The ground-state spin of Fe₁₁ as an 11-site fragment of the kagome lattice

All 11 sites are Fe³⁺ (s = 5/2). H = Σ J Sᵢ·Sⱼ over 14 bonds (model values, cm⁻¹):
J = 50 on 2–4, 4–5
J = 40 on 5–7, 5–8, 6–7, 6–10, 7–10, 8–9, 8–11, 9–11
J = 20 on 1–2, 2–3, 3–4, 7–8
Without diagonalizing, which total spin from 1/2 to 55/2 has the least energy E(S)? M is the total Sᶻ.

Bounds are rounded outwards (lower ones down, upper ones up). Differences and the percentage come from the printed bounds.

Lieb–Mattis fails on the loop 2–3–4–2, with its 3 antiferromagnetic bonds. A best collinear state turns 2, 5, 6, 9 down and frustrates 3–4, 7–8, 7–10, 8–11, for an energy −3125 + 2×750 = −1625 and |M| = 15/2. Others tie with it at |M| = 5/2. A matrix-product state certifies E(5/2) ≤ −2310.4. Any sector with a lower bound above that is out.

Split H − 100M into solvable pieces, whose minima add up to a lower bound. S(A) sums the spins on the sites A, and a ⊗ b → c gives the sizes of two spins and of their sum. M′ is a piece's own M:
  20 S₁·S₂ − 60M′ is least at 5/2 ⊗ 5/2 → 2: 20×(−5.75) − 60×2 = −235
  30 S₂·S₄ is least at 5/2 ⊗ 5/2 → 0: 30×(−8.75) = −262.5
  30 S₄·S₅ − 60M′ is least at 5/2 ⊗ 5/2 → 1: 30×(−7.75) − 60×1 = −292.5
  20 S₅·S(4,7,8) is least at 5/2 ⊗ 15/2 → 5: 20×(−21.25) = −425
  10 S(2,3,4)² − 40M′ is least at spin 3/2: 10×3.75 − 40×(3/2) = −22.5
  10 S(5,7,8)² is least at spin 1/2: 10×0.75 = 7.5
  20 S(6,7,10)² − 100M′ is least at spin 3/2: 20×3.75 − 100×(3/2) = −75; likewise S(8,9,11)²
Bonds in several pieces get their full J: 30 + 20 = 50 on 2–4, 4–5; 2×20 = 40 on 5–7 (and bonds equivalent by symmetry). The pieces' fields total 60 on 1, 5; 60 + 40 = 100 on 2, 4; 40 on 3; 100 on 6…11. The field missing on single spins costs at most 2×40×(5/2) + 60×(5/2) = 350. Subtract the squares' s(s+1) terms, 1575. The sum is −235 − 262.5 − 292.5 − 425 − 22.5 + 7.5 − 2×75 − 350 − 1575 = −3305, so at M = S, E(S) ≥ −3305 + 100S. That reaches −2310.4 at S ≈ 9.95, and excludes S ≥ 21/2.

A moment bound minimizes ⟨H⟩ requiring only ⟨O†O⟩ ≥ 0 for spin polynomials O of a given degree (at degree 3, scalars and vectors on connected sites), and that S² acts as S(S+1) in the moments used. Optimality adds two facts about a sector's lowest state: ⟨[H, Sᵢ·Sⱼ×Sₖ]⟩ = 0, and ⟨[O, [H, O]]⟩ ≥ 0 for O = Σ c Sᵢ·Sⱼ. Certified bounds on E(S) (costs are for S = 5/2), with a dash where one wasn't run:
S | multiplets | degree 1 (25 moments, <0.1 s) ≥ | degree 2 (478, 0.3 s) ≥ | + optimality (478, 0.5 s) ≥ | + degree 3 (1232, 2 s) ≥ | trial ≤
1/2 | 727,650 | −2641.7 | −2309.2 | – | – | –
3/2 | 1,394,855 | −2655.6 | −2325.8 | −2322.7 | −2311.9 | −2304.5
5/2 | 1,949,156 | −2660.1 | −2334.3 | −2329.8 | −2317.7 | −2310.4
7/2 | 2,352,680 | −2655.6 | −2329.3 | −2325.2 | −2311.9 | −2305.3
9/2 | 2,586,220 | −2642.2 | −2311.4 | −2307.2 | – | –
11/2 | 2,650,165 | −2619.3 | −2281.8 | – | – | –
13/2 | 2,562,406 | −2586.7 | −2240.2 | – | – | –
15/2 | 2,353,890 | −2543.7 | −2186.3 | – | – | –
17/2 | 2,062,830 | −2489.9 | −2120.2 | – | – | –
19/2 | 1,728,705 | −2425.0 | −2041.4 | – | – | –
The spins not listed are already excluded.

Degree 1 removes none; degree 2 removes S = 1/2 and 11/2 to 19/2; optimality removes S = 9/2; degree 3 removes none. E(5/2) is enclosed to 7.3 cm⁻¹ (0.32% of 2310.4). The bounds don't decide among S = 3/2, 5/2 and 7/2. The trial energy for S = 7/2 is 5.1 cm⁻¹ above that for 5/2, and E(7/2) is enclosed to 6.6.

Uncertified mean ⟨Sᶻᵢ⟩ at M = S = 5/2 in the last relaxation (trial state in brackets): 0.94 (1.28) on {1}, −0.76 (−1.04) on {2}, 2.32 (2.15) on {3}, 0.01 (0.35) on {4}, −0.01 (−0.33) on {5}, −0.01 (−0.12) on {6,9,10,11}, 0.01 (0.29) on {7,8}. Over all sites they add up to M, apart from rounding.